Magnetization curves of an Ising model on the honeycomb lattice, with J₁, J₂, J₃, J₄ and J₅

The infinite honeycomb lattice consists of the integer points (x, y) with x − y not divisible by 3, with metric R² = x² + xy + y². Each site has a spin σ = ±1, and H = Σ J σᵢσⱼ, counting each pair once, with couplings labelled by symmetry class.

class | R² | example | pairs per site
1 | 1 | (1,0) to (0,1) | 3/2
2 | 3 | (2,0) to (0,1) | 3
3 | 4 | (−1,0) to (1,0) | 3/2
4 | 7 | (−2,0) to (0,1) | 3
5 | 9 | (−2,0) to (1,0) | 3

Bound the least energy per site E₀ at each magnetization M from 0 to 1, for (J₁, J₂, J₃, J₄, J₅) = (4, 1, 1, −1, 1), (6, 2, 1, −1, −1), (−12, 3, 3, 1, 1) and (4, 2, 3, 4, 1).

With spatial averages M = ⟨σ⟩ and C = ⟨σᵢσⱼ⟩, the energy per site is E = (3/2)J₁C₁ + 3J₂C₂ + (3/2)J₃C₃ + 3J₄C₄ + 3J₅C₅. An inequality that holds in every state of a small cluster can be averaged over all the cluster's symmetry images. That makes it a linear constraint on these moments in any configuration, periodic or not. Below, a, b, c, … are the values on a cluster's sites, in order, and brackets give the classes of their pairs. Coexisting domains of two structures attain the chord between their points (M, E). Kanamori's method proves a chord to be E₀ by writing E minus the chord as a sum of nonnegative terms.

For (4, 1, 1, −1, 1), E = 6C₁ + 3C₂ + (3/2)C₃ − 3C₄ + 3C₅. A search of periodic cells suggests these structures, with moments (M, C₁, C₂, C₃, C₄, C₅):
I: σ = −1 only at (0,−1), (2,0), (−1,1), (0,1), (1,2), (1,3), with periods (3,−3), (3,3) (12-site cell); (0, −5/9, 1/9, −1/9, 1/3, −1/3); E = −31/6
II: σ = −1 only where x − y ≡ 1, 5 mod 9 (6-site cell); (1/3, −1/3, 1/9, 1/9, 5/9, −1/3); E = −25/6
III: σ = −1 only where 4x − y ≡ 1, 8 mod 18 (12-site cell); (2/3, 1/3, 1/3, 1/3, 2/3, 1/3); E = 5/2
IV: σ = +1 everywhere; (1, 1, 1, 1, 1, 1); E = 21/2

On the equilateral triangle a (0,1), b (3,1), c (0,4) [all pairs in class 5], ⟨(a+b+c)²⟩ = 3 + 6C₅ ≥ 1, as the sum is odd, so L₁ = 1 + 3C₅ ≥ 0.
On the triangle a (0,−1), b (1,0), c (2,0) [bc in class 1; ab in 2; ac in 4], (b+c−a)² ≥ 1 gives L₂ = 1 + C₁ − C₂ − C₄ ≥ 0.
On a (1,−1), b (−1,0), c (1,0), d (2,0), e (0,2) [ac, cd in 1; ab, ad, ce in 2; bc, de in 3; ae, be in 4; bd in 5], ⟨(a+b+c+d−e)²⟩ = 5 + 4C₁ + 2C₂ − 4C₄ + 2C₅ ≥ 1, so L₃ = 2 + 2C₁ + C₂ − 2C₄ + C₅ ≥ 0.
On the regular hexagon a (1,0), b (2,0), c (0,1), d (2,1), e (0,2), f (1,2) [ab, ac, bd, ce, df, ef in 1; ad, ae, bc, bf, cf, de in 2; af, be, cd in 3], ⟨(a+b+c+d+e+f−1)²⟩ = 7 − 12M + 12C₁ + 12C₂ + 6C₃ ≥ 1, so L₄ = 1 − 2M + 2C₁ + 2C₂ + C₃ ≥ 0.
Chord I–II is exact, as E − (3M − 31/6) = (2/3)L₁ + L₂ + L₃ + (3/2)L₄ ≥ 0.
On (−2,0), (1,0) [in class 5], L₅ = ⟨(1−a)(1−b)⟩ = 1 − 2M + C₅ ≥ 0.
On (1,0), (0,1) [in class 1], L₆ = ⟨(1−a)(1−b)⟩ = 1 − 2M + C₁ ≥ 0.
On (1,0), (3,1), (0,2) [ac in 2; ab, bc in 4], (a−b+c)² ≥ 1 gives L₇ = 1 + C₂ − 2C₄ ≥ 0.
On a (1,0), b (2,0), c (3,1), d (0,2) [ab in 1; ad, bc in 2; bd in 3; ac, cd in 4], ⟨(a+b−c+d−1)²⟩ = 5 − 4M + 2C₁ + 2C₃ − 4C₄ ≥ 1, so L₈ = 2 − 2M + C₁ + C₃ − 2C₄ ≥ 0.
On the sites of L₄, ⟨(a+b+c+d+e+f−3)²⟩ = 15 − 36M + 12C₁ + 12C₂ + 6C₃ ≥ 1, so L₉ = 7 − 18M + 6C₁ + 6C₂ + 3C₃ ≥ 0.
Chord II–III is exact, as E − (20M − 65/6) = 3L₅ + (7/2)L₆ + L₇ + (1/2)L₈ + (1/3)L₉ ≥ 0.
On (2,0), (0,1) [in class 2], L₁₀ = ⟨(1−a)(1−b)⟩ = 1 − 2M + C₂ ≥ 0.
Chord III–IV is exact, as E − (24M − 27/2) = 3L₅ + (9/2)L₆ + (3/2)L₈ + 3L₁₀ ≥ 0.

So in a field, with energy E − hM, M = 0 for 0 < h < 3, M = 1/3 for 3 < h < 20, M = 2/3 for 20 < h < 24 and M = 1 for h > 24. A linear program at fixed M also bounds E₀, starting from the range that the one-site moment leaves each term alone (Fréchet's inequalities). The table gives its bound at the M of I, II and III as larger clusters are admitted, and the worst gap there, relative to the 16/3 by which II beats a random arrangement with the same M, which has E = 7/6.

M | 0 | 1/3 | 2/3 | gap
each term alone (Fréchet) | −33/2 | −15/2 | 3/2 | 213%
plus L on ≤ 3 sites | −23/2 | −11/2 | 5/2 | 119%
plus L on ≤ 4 sites | −23/2 | −11/2 | 5/2 | 119%
plus L on ≤ 5 sites | −19/2 | −11/2 | 5/2 | 81%
plus L on ≤ 6 sites | −31/6 | −25/6 | 5/2 | 0

For (6, 2, 1, −1, −1), E = 9C₁ + 6C₂ + (3/2)C₃ − 3C₄ − 3C₅. The candidates are:
V: σ = −1 only where 4x − y ≡ 1, 2, 4, 11 mod 12 (8-site cell); (0, −1/3, −1/3, 1/3, 1/3, 1/3); E = −13/2
VI: σ = −1 only where x ≡ 0 mod 3 (6-site √3×√3 cell); (1/3, 1/9, −1/3, 1/9, 1/9, 1); E = −25/6
VII: σ = −1 only at (1,0), with periods (3,0), (0,3) (6-site √3×√3 cell); (2/3, 1/3, 1/3, 1/3, 1/3, 1); E = 3/2
IV: M = 1, E = 21/2

On (−1,0), (1,0), (2,0) [bc in 1; ab in 3; ac in 5], (b+c−a)² ≥ 1 gives L₁₁ = 1 + C₁ − C₃ − C₅ ≥ 0.
On (−2,0), (1,0), (0,1) [bc in 1; ac in 4; ab in 5], (b+c−a)² ≥ 1 gives L₁₂ = 1 + C₁ − C₄ − C₅ ≥ 0.
On a (1,0), b (0,1), c (3,1), d (0,2) [ab, bd in 1; ad in 2; ac, cd in 4; bc in 5], ⟨(a+b−c+d−1)²⟩ = 5 − 4M + 4C₁ + 2C₂ − 4C₄ − 2C₅ ≥ 1, so L₁₃ = 2 − 2M + 2C₁ + C₂ − 2C₄ − C₅ ≥ 0.
Chord V–VI is exact, as E − (7M − 13/2) = (5/2)L₄ + L₁₁ + L₁₂ + L₁₃ ≥ 0.
Chord VI–VII is exact, as E − (17M − 59/6) = (5/6)L₉ + L₁₁ + L₁₂ + L₁₃ ≥ 0.
On (−1,0), (1,0) [in class 3], L₁₄ = ⟨(1−a)(1−b)⟩ = 1 − 2M + C₃ ≥ 0.
Chord VII–IV is exact, as E − (27M − 33/2) = 6L₆ + (9/2)L₁₀ + (3/2)L₁₃ + (3/2)L₁₄ + (3/2)(1 − C₅) ≥ 0.
So M = 0 for 0 < h < 7, M = 1/3 for 7 < h < 17, M = 2/3 for 17 < h < 27 and M = 1 for h > 27. At M = 0 the linear program's bound, with Fréchet's inequalities always kept, drops from −13/2 to −59/6 without L₄, −15/2 without L₁₁, −43/6 without L₁₂ and −225/34 without L₁₃. No other single L matters there.

For (−12, 3, 3, 1, 1), E = −18C₁ + 9C₂ + (9/2)C₃ + 3C₄ + 3C₅. The candidates are:
VIII: σ = −1 only where x − y ≡ 1, 2 mod 6 (4-site cell); (0, 1/3, −1/3, −1, 1/3, −1/3); E = −27/2
IX: σ = −1 only where x − y ≡ 1, 2 mod 9 (6-site cell); (1/3, 5/9, 1/9, −1/3, 1/9, −1/3); E = −67/6
IV: M = 1, E = 3/2

On the centred triangle a (1,−1), b (1,0), c (2,0), d (0,1) [ab, bc, bd in 1; ac, ad, cd in 2], ⟨(a−b+c+d−1)²⟩ = 5 − 4M − 6C₁ + 6C₂ ≥ 1, so L₁₅ = 2 − 2M − 3C₁ + 3C₂ ≥ 0.
On a (1,0), b (2,0), c (4,0), d (0,1), e (2,1), f (3,1), g (0,2), k (1,2), l (1,3), add these lines, whose means follow the arrows:
  −(b + f + g + l) → −4M
  −(ab + ad + be + cf + dg + gk + kl) − 2(ef + ek) → −11C₁
  bf + ce + el + fk + gl → 5C₂
  ak + bg + de → 3C₃
  bl + fg → 2C₄
  ac + cl − df → C₅
Over 2⁹ states the least sum is −8, so L₁₆ = 8 − 4M − 11C₁ + 5C₂ + 3C₃ + 2C₄ + C₅ ≥ 0.
Chord VIII–IX is exact, as E − (7M − 27/2) = (1/2)L₁ + (1/2)L₁₅ + (3/2)L₁₆ ≥ 0.
On (1,0), (2,0), (0,1) [ab, ac in 1; bc in 2], (b+c−a)² ≥ 1 gives L₁₇ = 1 − 2C₁ + C₂ ≥ 0.
On a (0,−1), b (1,0), c (2,0), d (0,1) [bc, bd in 1; ab, cd in 2; ad in 3; ac in 4], ⟨(a−b+c+d−1)²⟩ = 5 − 4M − 4C₁ + 2C₃ + 2C₄ ≥ 1, so L₁₈ = 2 − 2M − 2C₁ + C₃ + C₄ ≥ 0.
Chord IX–IV is exact, as E − (19M − 35/2) = 3L₅ + (3/2)L₁₄ + 2L₁₅ + 3L₁₇ + 3L₁₈ ≥ 0.
So M = 0 for 0 < h < 7, M = 1/3 for 7 < h < 19 and M = 1 for h > 19. At M = 0 the linear program's bound drops from −27/2 to −29/2 without L₁, −521/38 without L₁₅ and −31/2 without L₁₆. No other single L matters there.

For (4, 2, 3, 4, 1), E = 6C₁ + 6C₂ + (9/2)C₃ + 12C₄ + 3C₅. The candidates are:
X: σ = −1 only where x − y ≡ 2 mod 3 (2-site cell); (0, −1, 1, −1, −1, 1); E = −27/2
XI: σ = −1 only at (0,1), (3,1), (1,2), with periods (2,2), (−2,4) (8-site 2×2 cell); (1/4, −1/2, 1/2, −1/2, −1/2, 1/2); E = −27/4
XII: σ = −1 only where x − y ≡ 2 mod 6 (4-site cell); (1/2, 0, 1/3, 0, 0, 1/3); E = 3
XIII: σ = −1 only where x − y ≡ 1, 8 mod 15 (10-site cell); (3/5, 1/5, 7/15, 1/5, 1/5, 1/5); E = 79/10
XIV: σ = −1 only at (1,0), with periods (2,2), (−2,4) (8-site 2×2 cell); (3/4, 1/2, 1/2, 1/2, 1/2, 1/2); E = 63/4
IV: M = 1, E = 63/2

On (−2,0), (0,1) [in class 4], L₁₉ = ⟨(1−a)(1−b)⟩ = 1 − 2M + C₄ ≥ 0.
On a (0,−2), b (−2,0), c (1,0), d (0,1) [cd in 1; ab in 3; ac, bd in 4; ad, bc in 5], ⟨(a+b+c+d−1)²⟩ = 5 − 8M + 2C₁ + 2C₃ + 4C₄ + 4C₅ ≥ 1, so L₂₀ = 2 − 4M + C₁ + C₃ + 2C₄ + 2C₅ ≥ 0.
On the sites of L₈, ⟨(a+b+c+d−1)²⟩ = 5 − 8M + 2C₁ + 4C₂ + 2C₃ + 4C₄ ≥ 1, so L₂₁ = 2 − 4M + C₁ + 2C₂ + C₃ + 2C₄ ≥ 0.
Chord X–XI is exact, as E − (27M − 27/2) = (3/2)L₄ + 6L₁₉ + (3/2)L₂₀ + (3/2)L₂₁ ≥ 0.
On a cluster of 14 sites, optimized weights (not listed), checked on all 2¹⁴ states, give L₂₂ = 7 − 18M + 4C₁ + 4C₂ + 3C₃ + 4C₄ + 2C₅ ≥ 0.
Chord XI–XII is exact, as E − (39M − 33/2) = 6L₁₉ + (3/2)L₂₂ ≥ 0.
On a (0,−1), b (1,−1), c (3,−1), d (1,0), e (2,0), f (0,1), g (0,2) [ab, bd, ce, de, df, fg in 1; ad, be, bf, cd, dg, ef in 2; af, bc, eg in 3; ae, bg, cf in 4; ac, ag, cg in 5], ⟨(a+b+c+d+e+f+g−4)²⟩ = 23 − 56M + 12C₁ + 12C₂ + 6C₃ + 6C₄ + 6C₅ ≥ 1, so L₂₃ = 11 − 28M + 6C₁ + 6C₂ + 3C₃ + 3C₄ + 3C₅ ≥ 0.
Chord XII–XIII is exact, as E − (49M − 43/2) = (3/2)L₁₄ + 9L₁₉ + L₂₃ ≥ 0.
On a (2,−2), b (0,−1), c (1,−1), d (3,−1), e (−1,0), f (1,0), g (2,0), k (−1,1), l (0,1), m (2,1), o (0,2), p (1,2), add:
  −6(a + b + d + e + k + m + o + p) − 10(c + f + g + l) → −88M
  2(cf + fg + fl) + ac + bc + be + dg + ek + gm + kl + lo + mp + op → 16C₁
  2(cg + cl + gl) + ab + af + bf + ce + df + dm + el + fk + fm + fo + gp + lp → 18C₂
  ag + bl + cd + ck + ef + fp + go + lm → 8C₃
  ae + al + bg + cm + co + dl + dp + eo + gk + kp → 10C₄
  ak + am + bd + bo + cp + do + eg + km → 8C₅
Over 2¹² states the least sum is −36, so L₂₄ = 18 − 44M + 8C₁ + 9C₂ + 4C₃ + 5C₄ + 4C₅ ≥ 0.
Chord XIII–XIV is exact, as E − ((157/3)M − 47/2) = (1/3)L₅ + (2/3)L₆ + (11/6)L₁₄ + (26/3)L₁₉ + (2/3)L₂₄ ≥ 0.
Chord XIV–IV is exact, as E − (63M − 63/2) = 3L₅ + 6L₆ + 6L₁₀ + (9/2)L₁₄ + 12L₁₉ ≥ 0.
So M = 0 for 0 < h < 27, M = 1/4 for 27 < h < 39, M = 1/2 for 39 < h < 49, M = 3/5 for 49 < h < 157/3, M = 3/4 for 157/3 < h < 63 and M = 1 for h > 63. At M = 0 the linear program's bound drops from −27/2 to −33/2 without L₂₀ and −337/22 without L₂₁. No other single L matters there.

The searches whose results were kept took 2 s.